22 free fermions in a dodecomino

A B · ·
C D E ·
F G H ·
I J K L

A to L are unit squares. Spinless fermions fill the lowest 22 levels λₙ of the continuum −∇² in their union, which has hard walls. Bound each level and the total energy. Which level is sin πx sin πy?

Bounds are rounded outwards (lower ones down, upper ones up). Gaps and percentages come from the printed bounds.

With area 12, the Li–Yau bound on the sum is 2π×22²/12 ≥ 253.4. Cutting the region into rectangles, and freeing each side that isn't entirely wall, lowers every level. A rectangle's levels are π² times the sum of (half-waves/length)² along x and y:

piece | size | hard on | levels/π²
AB | 2×1 | left, right, top | (1/2)² + (1/2)² = 1/2; 1 + (1/2)² = 5/4; (1/2)² + (3/2)² = 5/2; (3/2)² + (1/2)² = 5/2; too high: 1 + (3/2)² = 13/4
CDEFGHIJK | 3×3 | left, bottom | (1/6)² + (1/6)² = 1/18; (1/6)² + (1/2)² = 5/18; (1/2)² + (1/6)² = 5/18; (1/2)² + (1/2)² = 1/2; (1/6)² + (5/6)² = 13/18; (5/6)² + (1/6)² = 13/18; (1/2)² + (5/6)² = 17/18; (5/6)² + (1/2)² = 17/18; (1/6)² + (7/6)² = 25/18; (5/6)² + (5/6)² = 25/18; (7/6)² + (1/6)² = 25/18; (1/2)² + (7/6)² = 29/18; (7/6)² + (1/2)² = 29/18; (5/6)² + (7/6)² = 37/18; (7/6)² + (5/6)² = 37/18; (1/6)² + (3/2)² = 41/18; (3/2)² + (1/6)² = 41/18; (1/2)² + (3/2)² = 5/2; (3/2)² + (1/2)² = 5/2; too high: (7/6)² + (7/6)² = 49/18
L | 1×1 | right, bottom, top | (1/2)² + 1 = 5/4; too high: (3/2)² + 1 = 13/4

Hard partitions raise every level:

piece | size | levels/π²
AB | 2×1 | (1/2)² + 1 = 5/4; 1 + 1 = 2; too high: (3/2)² + 1 = 13/4
CDEFGHIJK | 3×3 | (1/3)² + (1/3)² = 2/9; (1/3)² + (2/3)² = 5/9; (2/3)² + (1/3)² = 5/9; (2/3)² + (2/3)² = 8/9; (1/3)² + 1 = 10/9; 1 + (1/3)² = 10/9; (2/3)² + 1 = 13/9; 1 + (2/3)² = 13/9; (1/3)² + (4/3)² = 17/9; (4/3)² + (1/3)² = 17/9; 1 + 1 = 2; (2/3)² + (4/3)² = 20/9; (4/3)² + (2/3)² = 20/9; 1 + (4/3)² = 25/9; (4/3)² + 1 = 25/9; (1/3)² + (5/3)² = 26/9; (5/3)² + (1/3)² = 26/9; (2/3)² + (5/3)² = 29/9; (5/3)² + (2/3)² = 29/9; too high: (4/3)² + (4/3)² = 32/9
L | 1×1 | 1 + 1 = 2; too high: 1 + 2² = 5

Crouzeix–Raviart levels μₙ on triangles of diameter at most h give 1/λₙ ≤ 1/μₙ + (0.1893h)² (Liu). This proves λ₂₄ ≥ 31.4, which lets the Lehmann–Goerisch method turn 23 piecewise polynomial Ritz functions into lower bounds. Level by level, there are four lower bounds and two upper ones:

n | ≥ cut | ≥ enclosing 4×4 box | ≥ Liu | ≥ Lehmann | ≤ Ritz | ≤ partitioned
1 | 0.54 | 1.23 | 1.92 | 1.93389 | 1.93390 | 2.20
2 | 2.74 | 3.08 | 4.03 | 4.04809 | 4.04810 | 5.49
3 | 2.74 | 3.08 | 5.34 | 5.36199 | 5.36200 | 5.49
4 | 4.93 | 4.93 | 6.63 | 6.65291 | 6.65293 | 8.78
5 | 4.93 | 6.16 | 8.48 | 8.52330 | 8.52332 | 10.97
6 | 7.12 | 6.16 | 10.37 | 10.43645 | 10.43647 | 10.97
7 | 7.12 | 8.01 | 10.52 | 10.58686 | 10.58688 | 12.34
8 | 9.32 | 8.01 | 11.84 | 11.91341 | 11.91343 | 14.26
9 | 9.32 | 10.48 | 13.64 | 13.73225 | 13.73227 | 14.26
10 | 12.33 | 10.48 | 14.01 | 14.09011 | 14.09013 | 18.65
11 | 12.33 | 11.10 | 16.01 | 16.11474 | 16.11476 | 18.65
12 | 13.70 | 12.33 | 17.12 | 17.26580 | 17.26583 | 19.74
13 | 13.70 | 12.33 | 18.41 | 18.57640 | 18.57642 | 19.74
14 | 13.70 | 15.42 | 19.60 | 19.73920 | 19.73921 | 19.74
15 | 15.90 | 15.42 | 20.39 | 20.59564 | 20.59574 | 21.94
16 | 15.90 | 16.03 | 21.08 | 21.26866 | 21.26871 | 21.94
17 | 20.28 | 16.03 | 23.99 | 24.27759 | 24.27776 | 27.42
18 | 20.28 | 17.88 | 24.23 | 24.45594 | 24.45620 | 27.42
19 | 22.48 | 17.88 | 25.37 | 25.63985 | 25.64023 | 28.52
20 | 22.48 | 19.73 | 26.87 | 27.19580 | 27.19638 | 28.52
21 | 24.67 | 20.97 | 28.21 | 28.54792 | 28.54921 | 31.81
22 | 24.67 | 20.97 | 29.26 | 29.62970 | 29.63192 | 31.81

Below, bracketing sums the cut and partitioned columns, and the finer Liu row and the last row sum theirs. The other rows are separate runs. Rows with a polynomial degree use Lehmann–Goerisch and Ritz, on meshes that are plain or graded towards the re-entrant corners. Liu's totals are compared with the last upper bound.

method | size | total ≥ | total ≤ | gap/upper | time
bracketing | 3 and 3 pieces | 281 | 401 | 30% | –
Liu, h = 0.35 | 544 edges | 317.3 | – | 12% | 0.1 s
Liu, h = 0.088 | 9088 edges | 357.3 | – | 0.91% | 1.9 s
degree 2 | 161 functions | no bound, as Ritz value 23 is 31.91 | 375.4 | – | 10 ms
degree 3 | 385 functions | 354.9 | 361.5 | 1.8% | 50 ms
degree 3, graded | 589 functions | 356.5 | 361.2 | 1.3% | 70 ms
degree 5, graded | 2281 functions | 360.5865 | 360.5918 | 0.0015% | 0.2 s

The function sin πx sin πy vanishes on every grid line, so 2π² = 19.739… is an exact level. Only the enclosure of λ₁₄ contains it, so it is that level, and simple. It has 12 nodal domains, where Courant's theorem allows 14.